An electron and two charges in a hard spheroid

Let r₁ and r₂ be the distances from z = −1.5 and z = 1.5 on the axis. An electron is kept to r₁ + r₂ < 4.5, with ψ = 0 on the boundary and H = −½∇² + 1/r₁ − 1/r₂, in effective atomic units. Enclose E, the lowest level with L_z = 0, in the 3D continuum.

Bounds are rounded outwards (lower ones down, upper ones up), as are the least and greatest ratios before they are added. Gaps come from the printed numbers.

Removing the wall and the repulsion gives E ≥ −1/2.

With ξ, η = (r₁ ± r₂)/3 and ψ = f(ξ)g(η), 2r₁r₂(H − ε)ψ/ψ = α(ξ) + β(η), where
  αf = (1 − ξ²)f″ − 2ξf′ − 4.5εξ²f,
  βg = (η² − 1)g″ + 2ηg′ + (4.5εη² − 6η)g.
For positive f and g that vanish at the wall, min α + min β ≥ 0 proves E ≥ ε, and max α + max β ≤ 0 proves E ≤ ε, since (H − ε)ψ/ψ then has one sign (Barta). Put ξ = 1 + ½t in f and η = 1 − 2t in g, with derivatives in t from now on. When a quotient's numerator and denominator are expanded in t^j(1 − t)^(n − j), it is a weighted mean of the ratios of their coefficients.

At ε = 0.9:
  αf = −(4t + t²)f″ − (4 + 2t)f′ − (4.05 + 4.05t + 1.0125t²)f, and a finite α needs f″(1) = −(6/5)f′(1),
  f = (1 − t)(8 − 3t) = 8 − 11t + 3t²,
  α = (11.6 − 2.25t + 4.05t² + 3.0375t³)/(8 − 3t),
  with ratios 11.6/8 ≈ 1.450, 32.55/21 ≈ 1.550, 34.35/18 ≈ 1.908, 16.4375/5 ≈ 3.288.
  βg = −(t − t²)g″ − (1 − 2t)g′ − (1.95 + 4.2t − 16.2t²)g,
  g = 39 − 47t − 20t² + 34t³ + t⁴ − 6t⁵,
  β = (−29.05 − 86.15t + 442.2t² − 351.7t³ − 298.75t⁴ + 378.3t⁵ + 41.4t⁶ − 97.2t⁷)/(39 − 47t − 20t² + 34t³ + t⁴ − 6t⁵),
  with ratios −29.05/39 ≈ −0.745, −289.5/226 ≈ −1.281, −684.75/517 ≈ −1.324, −449.7/594 ≈ −0.757, −23.3/362 ≈ −0.064, −108.45/115 ≈ −0.943, −14.3/18 ≈ −0.794, −0.95/1 ≈ −0.950.
Since 1.45 − 1.33 > 0, E ≥ 0.9.

At ε = 1.3:
  αf = −(4t + t²)f″ − (4 + 2t)f′ − (5.85 + 5.85t + 1.4625t²)f,
  f = (1 − t)(31 − 9t − 3t² + t³) = 31 − 40t + 6t² + 4t³ − t⁴,
  α = (−21.35 + 15.3t − 11.1375t² + 4.8625t³ − 1.4625t⁴ − 1.4625t⁵)/(31 − 9t − 3t² + t³),
  with ratios −21.35/31 ≈ −0.689, −91.45/146 ≈ −0.626, −163.4375/271 ≈ −0.603, −150.25/248 ≈ −0.606, −70.7/112 ≈ −0.631, −15.25/20 ≈ −0.763.
  βg = −(t − t²)g″ − (1 − 2t)g′ − (0.15 + 11.4t − 23.4t²)g,
  g = 31 − 6t − 94t² + 98t³ − 28t⁴,
  β = (1.35 + 11.5t − 638.1t² + 2540.5t³ − 3872.6t⁴ + 2612.4t⁵ − 655.2t⁶)/(31 − 6t − 94t² + 98t³ − 28t⁴),
  with ratios 1.35/31 ≈ 0.044, 19.6/180 ≈ 0.109, −560.35/341 ≈ −1.643, 130.1/282 ≈ 0.461, 55.55/107 ≈ 0.519, 1.9/18 ≈ 0.106, −0.15/1 ≈ −0.150.
Since −0.60 + 0.52 < 0, E ≤ 1.3.

Polynomials fitted to flatten α and β do better, and are checked exactly. Numerical solutions guide the fits and each ε. The ranges are taken at ε ≈ E, and gaps are relative to the rise 1.57 above the free level for charge 1. Degree 2 gave no enclosure.
degree | range of α | range of β | lower | upper | relative gap | seconds
3 | 0.34 | 1.2 | 0.88 | 1.44 | 0.36 | 0.2
4 | 0.0025 | 0.093 | 1.056 | 1.085 | 0.018 | 0.2
6 | 4.2e-5 | 0.0037 | 1.0703 | 1.0715 | 7.6e-4 | 0.1
8 | 1.2e-7 | 1.3e-4 | 1.070892 | 1.070929 | 2.4e-5 | 0.2
11 | 3.7e-11 | 2.8e-7 | 1.070910418 | 1.070910497 | 5.0e-8 | 0.2
α and β approach the separation constants 0.6313 and −0.6313 (uncertified).

Varying the wall's ξ:
wall's ξ | lower | upper
1.35 | 1.86711 | 1.86712
1.5 | 1.07091 | 1.07092
1.7 | 0.52201 | 0.52202
1.9 | 0.23738 | 0.23739